Bosons with density-assisted hopping on the triangular tube at filling 1/2

Each site of the infinite triangular tube (three legs, joined by a triangle of rungs at every step) holds any number of bosons, n = b†b. A site has 2 leg bonds and 2 rung bonds.
H = −Σ_leg K_ij − ¼ Σ_rung K_ij + Σ u_i, with K_ij = b_i†b_j + 0.1b_i†(n_i + n_j)b_j + h.c. and u = (3/2)n(n − 1).
Bound e, the lowest energy per site at mean density ⟨n⟩ = 1/2.

Bounds and percentage ranges are rounded outwards (lower ends down, upper ends up). Gaps and other percentages come from the printed numbers.

Anderson's bound writes H as a sum of overlapping cluster Hamiltonians h, each at least its lowest level. A chemical potential handles the density: replacing u by v = u + 2n shifts e by 1. Each h conserves N = Σ n, so small N can be diagonalized (levels at or near the minimum are rounded down, to certified floors). For the tail of large N, h is bounded by a sum of one-site floors, since K_ij ≤ κ_i + κ_j with κ = 0.9n + 0.2n².
A leg bond has h = −K₁₂ + 0.4(v₁ + v₂). On |1, 1⟩, |2, 0⟩ (symmetrized) it is [1.6, −2.2; −2.2, 2.8]. For N = 0…2 the lowest levels are 0, −0.2001, −0.08. For whole n the floor is 0.4n² − 0.7n ≥ 0.6n − 1 on each end, so h ≥ 0.6N − 2, which is at least −0.2 from N = 3 on.
A rung bond has 1/4 times the h of a leg bond.
So e ≥ −1 − 0.2001 − 0.0501 ≥ −1.251.

For the star of bonds around a site, let h be 0.54u + 0.97n at the centre, plus the mean of 0.36u + 0.8n − K over its 2 leg neighbours, plus the mean of 0.1u + 0.17n − 0.25K over its 2 rung neighbours. For N = 0…5 the lowest levels are 0, −0.127, −0.174, −0.1739, −0.133, −0.048, and none is below 0.082 from there to N = 10. For whole n the floor is 0.56n² − 0.965n ≥ 0.2n − 0.605 on the centre, 0.17n² − 0.32n ≥ 0.2n − 0.36 on each of 2 tips and 0.05n² − 0.1025n ≥ 0.2n − 0.4575 on each of 2 tips, so h ≥ 0.2N − 2.24, which is at least −0.04 from N = 11 on. The stars add up to H with u replaced by u + 1.94n, so e ≥ −0.97 − 0.174 ≥ −1.144.

Trial states bound e from above. The best Gutzwiller product of one-site states that was found has probabilities P(0), P(1), … ≈ 0.564, 0.376, 0.057, 0.003, <0.001, … with |⟨b⟩| = 0.69. From its unrounded amplitudes, on-site energy 0.203 and hopping −1.287 give e ≤ −1.084. Products of clusters of 2 sites, holding 1/2 of the leg bonds, give −1.089. Matrix-product states of bond dimension 2, 4, 8 and 12 give −1.094, −1.101, −1.103 and −1.103.

In the table, a cluster's bonds first have equal weights within a class, each with its share of its ends. Then each u, n and bond gets its own weight. The chemical potential is optimized for every entry. Sectors up to the listed N (lower for a row's smaller clusters) are certified one by one, on symmetric states, which hold the lowest level by Perron–Frobenius. A double star is a bond and every bond that touches it. A star's rim is the bonds among its tips. 'With all neighbours' adds every adjacent site, and all bonds among them. An asterisk means that the tail's floor is reached, so a higher N could do better. Gaps from the reweighted bounds to −1.103 are relative to T = 1.27, the size of the hopping energy in the matrix-product state.
clusters | sites | N ≤ | states in the largest sector | e ≥ (equal) | e ≥ (reweighted) | gap | seconds
bonds | 2, 2 | 24 | 13 | −1.251 | −1.251 | 12% | 0.2
triangles + leg bonds | 3, 2 | 10 | 14 | −1.234 | −1.203* | 7.9% | 0.2
4-rings | 4 | 6 | 24 | −1.173 | −1.173 | 5.5% | 0.03
stars | 5 | 11 | 448 | −1.146 | −1.144 | 3.2% | 0.7
stars with their rims | 5 | 11 | 448 | −1.148 | −1.144 | 3.2% | 1
sections 2 sites long | 6 | 9 | 185 | −1.153 | −1.153 | 3.9% | 0.1
double stars | 8, 7 | 17 | 58773 | −1.135 | −1.129* | 2.0% | 30
bonds with all neighbours | 8, 7 | 17 | 88605 | −1.134 | −1.129 | 2.0% | 48
triangles with all neighbours | 9 | 16 | 62634 | −1.128 | −1.126 | 1.8% | 26

Once averaged over the lattice's symmetries, a state has the same ⟨n⟩, ⟨u⟩ and ⟨K⟩ throughout each class, and reweighting exploits that. The optimum of the equally weighted triangles with all neighbours has these uncertified averages:
part | averages | its best share of the class's u or K
α: 3 sites of degree 4 | ⟨n⟩ = 0.50, ⟨u⟩ = 0.145 | 0.63
β: 6 sites of degree 3 | ⟨n⟩ = 0.50, ⟨u⟩ = 0.140 | 0.37
3 rung bonds α–α | ⟨K⟩ = 0.97 | 0.94
6 leg bonds α–β | ⟨K⟩ = 1.03 | 1.00
6 rung bonds β–β | ⟨K⟩ = 0.97 | 0.06
After reweighting, ⟨u⟩ = 0.145 on sites, ⟨K⟩ = 0.98 on rung bonds and ⟨K⟩ = 1.03 on leg bonds. Leaving the weights of n, of u or of the bonds unoptimized gives −1.128, −1.127 or −1.128. With all weights free, also making equivalent sites agree on every P(n) up to n = 4 adds nothing visible. At the reweighted optimum (−1.126) the 9-site cluster has N = 4 and 5 with weights 0.50 and 0.50, and P(n) ≈ 0.547, 0.407, 0.045, 0.001, <0.001, … on a site of degree 4, against 0.554, 0.394, 0.050, 0.002, <0.001, … in the matrix-product state. Thus −1.126 ≤ e ≤ −1.103, and the Gutzwiller bound is too high by 1.4% to 3.4% of T.

With the hopping scaled by s, using reweighted stars:
s | e ≥ | Gutzwiller e ≤ | its largest |⟨b⟩|
1/4 | −0.240 | −0.198 | 0.61
1/2 | −0.525 | −0.466 | 0.66
3/4 | −0.830 | −0.767 | 0.68
5/4 | −1.465 | −1.409 | 0.70
As e is concave in s, the true hopping energy at s = 1 is at least (−1.465 + 1.103)/0.25 = −1.448 and at most (−1.103 + 0.525)/0.5 = −1.156.